Driven two-mode Jaynes–Cummings model with a Stark term and a cross-Kerr term: lowest level of a sector

A doublet (σz = ±1, σ₊ = σ₋† = |↑⟩⟨↓|) couples to untruncated oscillators a and b. In units of a's quantum,
H = a†a + 0.75b†b + 0.5σz − 0.25σz a†a + 0.05a†a b†b + 0.25(abσ₊ + a†b†σ₋) + 0.25(σ₊ + σ₋).
Enclose the lowest energy E among the states that H connects to |0,0,↓⟩ (no quanta in a, none in b).

Bounds are rounded outwards (lower ones down, upper ones up). Gaps, misses and percentage errors come from the printed numbers.

abσ₊ annihilates |0,0,↓⟩, and σ₊ and a†b†σ₋ alternately generate |0,0,↓⟩, |0,0,↑⟩, |1,1,↓⟩, |1,1,↑⟩, |2,2,↓⟩, …. In this chain d(n) = ⟨n|H|n⟩ and β(n) = ⟨n−1|H|n⟩², counting sites from 0.
|j,j,↓⟩: d(2j) = j + 0.75j − 0.5 + 0.25j + 0.05j² = 0.05j² + 2j − 0.5, β(2j) = 0.0625j².
|j,j,↑⟩: d(2j+1) = j + 0.75j + 0.5 − 0.25j + 0.05j² = 0.05j² + 1.5j + 0.5, β(2j+1) = 0.0625.
Thus d = −0.5, 0.5, 1.55, 2.05, 3.7, 3.7, 5.95, 5.45, … and β = 0, 0.0625, 0.0625, 0.0625, 0.25, 0.0625, 0.5625, 0.0625, ….

For any weight q > 0, a link can lower the energy by at most qψ(n)² + (β/q)ψ(n−1)², by a completed square. So H ≥ diag R, with R(n) = d(n) − q(n) − β(n+1)/q(n+1) and q(0) = 0. The weights q(2j) = j and q(2j+1) = 1 give
R(2j) = 0.05j² + 2j − 0.5 − j − 0.0625 = 0.05j² + j − 0.5625,
R(2j+1) = 0.05j² + 1.5j + 0.5 − 1 − 0.0625(j+1) = 0.05j² + 1.4375j − 0.5625.
So R = −0.5625, −0.5625, 0.4875, 0.925, 1.6375, … and E ≥ R(0) = −0.5625.

Now keep sites 0 to 3 exact. For the tail, q(2j) = 2j and q(2j+1) = 2 give
R(2j) = 0.05j² + 2j − 0.5 − 2j − 0.03125 = 0.05j² − 0.53125,
R(2j+1) = 0.05j² + 1.5j + 0.5 − 2 − 0.03125(j+1) = 0.05j² + 1.46875j − 1.53125.
Beyond site 3, R(n) ≥ R(4) = −0.33125 ≥ x = −0.5608, so there the pivots of H − x, eliminated inwards by p(n) = d(n) − x − β(n+1)/p(n+1), are at least q(n). From q(4) = 4, rounding down:
p(3): 2.6108 − 0.25/4 → 2.5483
p(2): 2.1108 − 0.0625/2.5483 → 2.0862
p(1): 1.0608 − 0.0625/2.0862 → 1.0308
p(0): 0.0608 − 0.0625/1.0308 → 0.0001
All are positive, so E ≥ −0.5608. The state ψ = (100, −24, 3) has Σψ² = 10585 and Σdψ² = −5000 + 288 + 13.95 = −4698.05, and the links subtract 2(2400√0.0625 + 72√0.0625) ≥ 1236, so ⟨H⟩ ≤ (−4698.05 − 1236)/10585 ≤ −0.5606.

The coupling lowers the level by S = d(0) − E ≈ 0.0606. Each row is a separate certificate, whose pivots keep more digits than the worked ones.
last site kept | lower (pivots) | upper (chain cut there) | gap/S | time
1 | −0.5608 | −0.5590 | 0.030 | 2 ms
2 | −0.560645 | −0.560620 | 4.1e-4 | 3 ms
3 | −0.56063961 | −0.56063913 | 7.9e-6 | 5 ms
4 | −0.5606395776 | −0.5606395742 | 5.6e-8 | 2 ms

The bound −0.5625 misses by 3.1% of S, of which 46% is ⟨R⟩ − R(0) and 54% the dropped squares. Uncertified, ⟨a†a⟩ ≈ 8.05e-4, ⟨b†b⟩ ≈ 8.05e-4 and ⟨σz⟩ ≈ −0.889.

Second-order perturbation theory about site 0 gives −0.5 − 0.0625/1 ≈ −0.5625, which is too low by 3.1% of S. Fourth order adds (0.0625/1²)(0.0625/1 − 0.0625/2.05) ≈ 0.0020, and the sum, −0.5605, is too high by 0.23% of S.

With the couplings scaled by λ, new round weights, and the miss and S taken from each row's upper bound:
λ | bound from the least R | E | its miss/S
0.25 | −0.50625 | [−0.50390, −0.50389] | 61%
0.5 | −0.52500 | [−0.51551, −0.51550] | 61%
1.5 | −0.6875 | [−0.6320, −0.6319] | 42%
2 | −0.7500 | [−0.7252, −0.7251] | 11%
3 | −1.063 | [−0.963, −0.962] | 22%